A ground-state bootstrap for a spin-½ chain with YIY, XZ and X terms

Each site n ∈ ℤ has a spin ½, with Pauli matrices Xₙ, Yₙ, Zₙ, and

H = Σₙ [YₙYₙ₊₂ + 0.25 XₙZₙ₊₁ + 1.5 Xₙ].

Without a trial state, bound ⟨Zₙ⟩ and the energy per site, e, in every translation-invariant ground state.

Bounds are rounded outwards (lower ones down, upper ones up). Widths and percentages come from the printed bounds.

A ground state is stationary and no local operator A can lower its energy, so ⟨[H, A]⟩ = 0 and ⟨A†[H, A]⟩ ≥ 0. Here

[H, Xₙ] = 2i(0.25Xₙ₋₁Yₙ − Yₙ₋₂Zₙ − ZₙYₙ₊₂),
[H, Yₙ] = 2i(1.5Zₙ − 0.25Xₙ₋₁Xₙ + 0.25ZₙZₙ₊₁),
[H, Zₙ] = 2i(−1.5Yₙ − 0.25YₙZₙ₊₁ + Yₙ₋₂Xₙ + XₙYₙ₊₂).

A semidefinite program over locally translation-invariant density matrices on four spins gives only ⟨Zₙ⟩ ≥ −1. Each line adds one equation, or the real part of one inequality, rescaled and with its strings translated to the origin. It was picked for its gain and brevity, from up to 12 violated ones tried at that step. Its value at the previous optimum and the program's new bound follow. Any last steps that gained almost nothing are left out.
- A = Y₁: ⟨6Z₁ − X₁X₂ + Z₁Z₂⟩ = 0 (was −5.00), and now ⟨Zₙ⟩ ≥ −0.235.
- A = Y₁ − iZ₁: ⟨12X₁ + 2Z₁ + 3X₁Z₂ + 8Y₁Y₃⟩ ≤ −12 (was −0.48), and now ⟨Zₙ⟩ ≥ −0.045.
- A = Z₁Y₂: ⟨6Y₁Y₂ − 6Z₁Z₂ − 4X₁Y₂Y₃ − Z₁Z₂Z₃ − 4Y₁X₃Y₄⟩ = 0 (was −2.86), and now ⟨Zₙ⟩ ≥ −0.012.
- A = 2Y₁ − iZ₁: ⟨30X₁ + 4Z₁ + 9X₁Z₂ + 8Y₁Y₃⟩ ≤ −24 (was −20.38), and now ⟨Zₙ⟩ ≥ 0.023.

Starting afresh from ⟨Zₙ⟩ ≤ 1:
- A = Y₁: ⟨6Z₁ − X₁X₂ + Z₁Z₂⟩ = 0 (was 7.00), and now ⟨Zₙ⟩ ≤ 0.199.
- A = Z₁Y₂: ⟨6Y₁Y₂ − 6Z₁Z₂ − 4X₁Y₂Y₃ − Z₁Z₂Z₃ − 4Y₁X₃Y₄⟩ = 0 (was 5.83), and now ⟨Zₙ⟩ ≤ 0.180.
- A = Y₁Y₂ − iZ₁Y₂: ⟨24X₁ + 12X₁X₂ + 3X₁Z₂ + 8Y₁Y₃ + 2X₁X₂Z₃⟩ ≤ −12 (was 28.81), and now ⟨Zₙ⟩ ≤ 0.163.

Starting afresh from e ≤ 1.816:
- A = Y₁Y₂ − 2iZ₁Y₂ − Z₁Z₂: ⟨48X₁ + 2Z₁ + 24X₁X₂ + 4X₁Z₂ + X₁Z₃ + 24Y₁Y₃ + 2X₁X₂Z₃ + 8Y₁X₂Y₃ + 8Y₁Y₃X₄⟩ ≤ −24 (was 77.91), and now e ≤ 0.189.
- A = Y₁ − 2iZ₁ + iZ₁X₂: ⟨12X₁ + 2Z₁ − 12X₁X₂ + 3X₁Z₂ + 24Y₁Y₃ − 8Y₁X₂Y₃ − 8Y₁Y₃X₄⟩ ≤ −12 (was 24.13), and now e ≤ −0.588.
- A = 2Y₁ − 2iZ₁ − Y₁X₂: ⟨30X₁ + 8Z₁ − 24X₁X₂ + 13X₁Z₂ + 40Y₁Y₃ − 4X₁Z₂X₃⟩ ≤ −48 (was −2.91), and now e ≤ −1.163.

The state may be averaged over complex conjugation and over the Pauli strings that commute with H, which settles many equations. With the remaining ones that fit the window (for single strings A within it), and the inequalities of all A on k adjacent spins, the bounds are as follows. Widths are those of e, relative to the estimate |e| ≈ 1.68756 from the trial state below.

spins | k | equations | ⟨Zₙ⟩ | e | width / |e| | time
3 | 1 | 1 | 0.003 to 0.195 | −1.818 to −1.505 | 19% | 0.07 s
4 | 2 | 6 | 0.051 to 0.162 | −1.817 to −1.520 | 18% | 0.2 s
5 | 3 | 28 | 0.083 to 0.145 | −1.7273 to −1.597 | 7.7% | 2 s
6 | 3 | 120 | 0.085 to 0.145 | −1.714 to −1.597 | 6.9% | 37 s

A matrix-product state of bond dimension 32 has ⟨Zₙ⟩ = 0.1258 and proves e ≤ −1.68756. On five spins:

conditions | ⟨Zₙ⟩
equations only | −0.177 to 0.146
equations, k = 1 | 0.068 to 0.146
equations, k = 2 | 0.071 to 0.146
equations, k = 3 | 0.083 to 0.145
e ≤ −1.68756 only | −0.101 to 0.322
equations, k = 3, e ≤ −1.68756 | 0.098 to 0.133

The interval from commutators, of width 0.062, is 6.8 times narrower than the one from the trial energy, of width 0.423. On five spins positivity alone gives e ≥ −1.7295, and commutators raise that to −1.7273, closing about 5% of its gap to −1.68756. Without a trial state, the best bounds are 0.085 ≤ ⟨Zₙ⟩ ≤ 0.145 and −1.714 ≤ e ≤ −1.597. They come from the first table's row for six spins. The programs' certificates are not printed.